The saturation field of the spin-(½, ½, 3/2) Heisenberg strip of corner-sharing triangles with pendant spins

Each cell n ∈ ℤ has spins aₙ, bₙ and cₙ of lengths ½, ½ and 3/2 (ħ = 1), and

H = H₀ − h Sᶻ_total, with H₀ = Σₙ [−aₙ·bₙ − bₙ·aₙ₊₁ + aₙ·aₙ₊₁ + 0.75 bₙ·cₙ].

Bracket h_sat, the least h at which the polarized state is a ground state.

Bounds and percentage ranges are rounded outwards (lower ends down, upper ends up), but values after ≈ are rounded to the nearest. Excesses come from the printed numbers.

The polarized state has ⟨H₀⟩ = −2 × 1/4 + 1/4 + 0.75 × 3/4 = 0.3125 per cell. A magnon (one spin lowered by a step) of momentum k costs an eigenvalue of h + T, where the Hermitian matrix T has

T_aa = cos k, T_bb = −0.125, T_cc = −0.375, T_ab = −0.5 (1 + e^(−ik)), T_ac = 0, T_bc = 0.375√3.

With u = cos k, det(h + T) = h³ + uh² − 0.5h² − uh − 0.875h − 0.1875u + 0.1875. This is h(h² + 0.5h − 1.875) at k = 0 and (h − 1)(h² − 0.5h − 0.375) at k = π. Over all k, the largest root in h occurs at k = 0. Below it a magnon lowers the energy, so h_sat ≥ h₁ = (−1 + √31)/4 ≈ 1.14194.

For each spin let ν = s − Sᶻ and β = S⁺/√(2s). Then, summing the quadratic form over sites, H = const + β†(h + T)β + V, with

V = Σₙ [−ν(aₙ)ν(bₙ) − ν(bₙ)ν(aₙ₊₁) + ν(aₙ)ν(aₙ₊₁) + 0.75 ν(bₙ)ν(cₙ) + (h − 0.375) ν(cₙ)(ν(cₙ) − 1)/3].

Magnons attract through ν(aₙ)ν(bₙ) and ν(bₙ)ν(aₙ₊₁), so h₁ might not suffice.

N magnons that change H₀ by E prove h_sat ≥ −E/N. A site named twice is lowered twice. On Bloch sums of the magnon pairs a₁b₁, b₁a₂, b₁b₂ and c₁a₂ with momentum π, H₀ changes by [[−1.125, 0.5, 0.5, 0], [0.5, −1.125, −0.5, 0.375√3], [0.5, −0.5, −0.25, 0], [0, 0.375√3, 0, −0.375]], with lowest level at most −2.0427, so h_sat ≥ 1.0213, not yet above h₁. Each row below limits the span from the first magnon to the last, in sites ordered a₁, b₁, c₁, a₂, …, which cramps the larger N.

N | greatest span | states | momentum | mean span | h_sat ≥ | above h₁?
2 | 48 | 145 | π | 2.0 | 1.2149 | yes
3 | 24 | 877 | 0 | 4.0 | 1.2187 | yes
4 | 12 | 886 | π | 6.6 | 1.2101 | yes
5 | 8 | 543 | 0 | 7.0 | 1.0581 | no
6 | 6 | 234 | π | 5.3 | 0.7697 | no

The three magnons favour b₁a₂b₂ (27%), b₁a₂c₂ (9.8%) and c₁a₂b₂ (9.8%), with the rest spread over other configurations.

From above, H is the sum of the translates of

K = −a₁·b₁ − b₁·a₂ + a₁·a₂ + (3/4) b₁·c₁ − h[(1/2) (aᶻ₁ + aᶻ₂) + bᶻ₁ + cᶻ₁],

whose polarized state lies below all its states with 1, 2, 3 and 4 magnons beyond h ≈ 1.142, 1.3333, 0.800 and 0.571 respectively (no larger number needs more than the highest of these), so h_sat ≤ 1.334. Longer runs of sites, and added terms that cancel between translates, give these upper bounds:

best cluster tried of each length | equal shares | best terms added | excess over 1.2187 | time
a₁…a₂ | 1.334 | 1.334 | 9.5% | 0.06 s
c₁…a₃ | 1.559 | 1.334 | 9.5% | 0.2 s
a₁…c₂ | 1.419 | 1.334 | 9.5% | 0.3 s
a₁…a₃ | 1.330 | 1.265 | 3.8% | 0.7 s
a₁…b₃ | 1.708 | 1.254 | 2.9% | 3 s

So 1.2187 ≤ h_sat ≤ 1.254, which exceeds h₁ by 6.7 to 9.9%. The lower bound comes from the row with N = 3 and greatest span 24, and the upper from the row a₁…b₃, by separate certificates that are not printed.

With coupling g on bₙ·cₙ, the cluster a₁…b₃ confirms each h₁ as h_sat to 0.00001:

g | h₁ | reached at
0.375 | 1 | k = π
1.125 | (1 + √181)/8 ≈ 1.8067 | k = 0
1.5 | 2.5 | k = 0
2.25 | (5 + √115)/4 ≈ 3.9310 | k = 0
3 | (4 + √46)/2 ≈ 5.3912 | k = 0